Seven spin-½ electrons on Haldane's sphere at 2l = 6 with V₀ repulsion, total spin 5/2

N = 7 spin-½ electrons share the 7 orbitals of one Landau level on a sphere, a finite shell with l = 3. That is the value 2l = N − 1 of the ferromagnetic ν = 1 state. With n_m the number of pairs of angular momentum 2l − m (spin triplets for odd m, singlets otherwise), and Haldane's pseudopotentials V_m as coefficients,
H = n₀.
Bound the lowest energy E with total spin S = 5/2.

After allowing for any numerical error, bounds are rounded outwards (lower ones down, upper ones up), and the certificate's constant down. Gaps come from the printed numbers.

The 7 numbers n_m ≥ 0 sum to 21, of which S(S + 1)/2 + 3N(N − 2)/8 = 35/2 are triplets. Spread evenly over the pair states they give 1.625, the mean energy of all 48 states with S = S_z = 5/2. The best S = 5/2 vector in 7 occupation states (20 ms) gives E ≤ 0.465. Gaps to the upper bound are given as shares of the 1.160 gained below that mean.

Minimizing ⟨H⟩ over mean n_m, under conditions that every state obeys, bounds E from below. The rank-k density multipole has the square G_k = 7 + 2 Σ R_k(m) n_m ≥ 0, where the 6j symbol in R_k(m) = 7(−1)^m{3 3 6−m; 3 3 k} makes it a polynomial in x = (6 − m)(7 − m)/24 − 1: R₁ = x, R₂ = (24 x² + x − 8)/15. The spin density gives G′_k = 21 + 2 (Σ_triplet − 3 Σ_singlet) R_k n_m ≥ 0.
The G_k with k ≤ 4 leave the bound at the trivial 0.
With G₁, …, G₅ alone, the minimum 0.007 has n₀ ≈ 0.00758, n₁ = 131/12, n₂ = 9/22, n₃ = 35/6, n₄ = 25/12, n₅ = 0.75 and n₆ = 1, where R₅ ≈ 0.008, −0.068, 0.258, −0.500, 0.417, 0.250, −1.000 and G₁ = G₂ = G₃ = G₄ = G₅ = 0.
Each row gives the bound, and the multipole that its minimum violates most (relative to its constant term), both from unrounded n_m.
conditions | E ≥ | gap | worst multipole | time
G_k, k ≤ 4 | 0.000 | 40% | G₅ = −0.74 | <1 ms
G_k, k ≤ 5 | 0.007 | 39% | all ≥ 0 | <1 ms
all G_k, G′_k | 0.007 | 39% | all ≥ 0 | 1 ms

A rounded certificate for the full linear program subtracts
0.2982 G₁ + 0.276 G₂ + 0.1542 G₃ + 0.0536 G₄ + 0.0102 G₅ − 0.0022 (triplets − 35/2)
from H, leaving the constant −5.58390 and pair energies ≥ 0.26600. So E ≥ 21·0.26600 − 5.58390 ≥ 0.002. The best trial state's excess of 0.463 over that sits, by unrounded values, in G₃ (33%), G₂ (30%), G₄ (19%), G₁ (11%) and G₅ (6%), with the other 1% in smaller terms. The unrounded certificate, which isn't printed, proves the stronger 0.007.

For cubic O, O†O + OO† has no three-body part, so it constrains the n_m too. Its positivity for O = a†a†a† (T1: 13 blocks up to 2×2, 20 ms) gives 0.345 (gap 10%). Adding O = a†a†a (T2: 19 blocks up to 7×7, 70 ms) gives 0.386 (gap 6.8%). In all, 0.386 ≤ E ≤ 0.465, with the lower bound from the run with T2, whose own certificate isn't printed.

The mean n_m at each optimum, and the structure factor from all the unrounded n_m (uncertified):
m | x | spread evenly | linear program | + T1, T2 | best trial
0 | 0.75 | 1.63 | 0.01 | 0.39 | 0.46
1 | 0.25 | 9.17 | 10.92 | 10.02 | 9.82
2 | −0.17 | 1.13 | 0.41 | 1.33 | 1.50
3 | −0.50 | 5.83 | 5.83 | 5.51 | 5.50
4 | −0.75 | 0.63 | 2.08 | 1.34 | 1.25
5 | −0.92 | 2.50 | 0.75 | 1.97 | 2.18
6 | −1.00 | 0.13 | 1.00 | 0.44 | 0.29
G_k/7 for k = 1, …, 6, linear program: 0, 0, 0, 0, 0, 1.08.
+ T1, T2: 0.02, 0.07, 0.09, 0.22, 0.29, 0.60.
Best trial: 0.02, 0.07, 0.14, 0.24, 0.36, 0.50.

The same conditions, spin by spin:
S | E ≥ | E ≤
1/2 | 0.829 | 1.162
3/2 | 0.663 | 0.850
5/2 | 0.386 | 0.465
7/2 | 0.000 | 0.001
So the ground state has S = 7/2.